Six bosons on Haldane's sphere at 2l = 7 with V₀ repulsion

N = 6 bosons share the 8 orbitals of one Landau level on a sphere, a finite shell with l = 7/2. That is one flux quantum above the value 2l = (3/2) N − 3 of Jain's ν = 2/3 state. With n_m the number of pairs of angular momentum 2l − m (m even), and Haldane's pseudopotentials V_m as coefficients,
H = n₀.
Bound the ground-state energy E.

Bounds are rounded outwards (lower ones down, upper ones up), and the certificate's constant down. Gaps come from the printed numbers.

The 4 numbers n_m ≥ 0 sum to 15. Spread evenly over the pair states they give 6.25, the mean energy of all 1,716 states. The occupations 20003001 of the L_z orbitals give E ≤ 3.23. An unrestricted condensate (40 ms) gives E ≤ 4.26. The best vector in 94 occupation states (10 ms) gives E ≤ 1.80. Gaps to the best upper bound are given as shares of the 4.45 gained below that mean.

Minimizing ⟨H⟩ over mean n_m, under conditions that every state obeys, bounds E from below. The rank-k density multipole has the square G_k = 6 + 2 Σ R_k(m) n_m ≥ 0, where the 6j symbol in R_k(m) = 8(−1)^m{7/2 7/2 7−m; 7/2 7/2 k} makes it a polynomial in x = (7 − m)(8 − m)/31.5 − 1: R₁ = x, R₂ = (63 x² + 2 x − 21)/40.
The G_k with k ≤ 1 leave the bound at the trivial 0.
With G₁ and G₂ alone, the minimum 0.64 has n₀ = 25/39, n₂ = 291/26 and n₆ = 19/6, where R₂ ≈ 0.467, −0.524, 0.810 and G₁ = G₂ = 0. Dually, with rounded multipliers, every V_m ≥ 0.2670 + 0.6731 R₁ + 0.4487 R₂, and Σ R_k n_m ≥ −3, so E ≥ 15·0.2670 − 3·1.1218 ≥ 0.63.
Each row gives the bound, and the multipole that its minimum violates most, both from unrounded n_m.
conditions | E ≥ | gap | worst multipole | time
G_k, k ≤ 1 | 0.00 | 40% | G₂ = −5.1 | <1 ms
G_k, k ≤ 2 | 0.64 | 26% | all ≥ 0 | <1 ms

A rounded certificate for the full linear program subtracts
0.337 G₁ + 0.224 G₂
from H, leaving the constant −3.3660 and pair energies ≥ 0.2667. So E ≥ 15·0.2667 − 3.3660 ≥ 0.63. The best trial state's excess of 1.17 over that sits, by unrounded values, in G₂ (48%), n₄ (30%) and G₁ (22%). The unrounded certificate, which isn't printed, proves the stronger 0.64.

In all, 0.64 ≤ E ≤ 1.80, with the lower bound from the unrounded certificate.

The mean n_m at each optimum, and the structure factor from all the unrounded n_m (uncertified):
m | x | spread evenly | linear program | best trial
0 | 0.78 | 6.25 | 0.64 | 1.80
2 | −0.05 | 4.58 | 11.19 | 8.44
4 | −0.62 | 2.92 | 0 | 2.68
6 | −0.94 | 1.25 | 3.17 | 2.09
G_k/6 for k = 1, …, 7, linear program: 0, 0, 0.34, 3.06, 2.31, 1.11, 1.88.
Best trial: 0.13, 0.41, 1.02, 2.16, 1.98, 1.58, 1.78.

With the same H and other fluxes:
2l | E ≥ | E ≤
5 | 2.38 | 3.28
6 | 1.40 | 2.18
7 | 0.64 | 1.80
8 | 0.02 | 1.23
The cusp E(6) + E(8) − 2E(7) lies between −2.18 and 2.13, which leaves its sign open.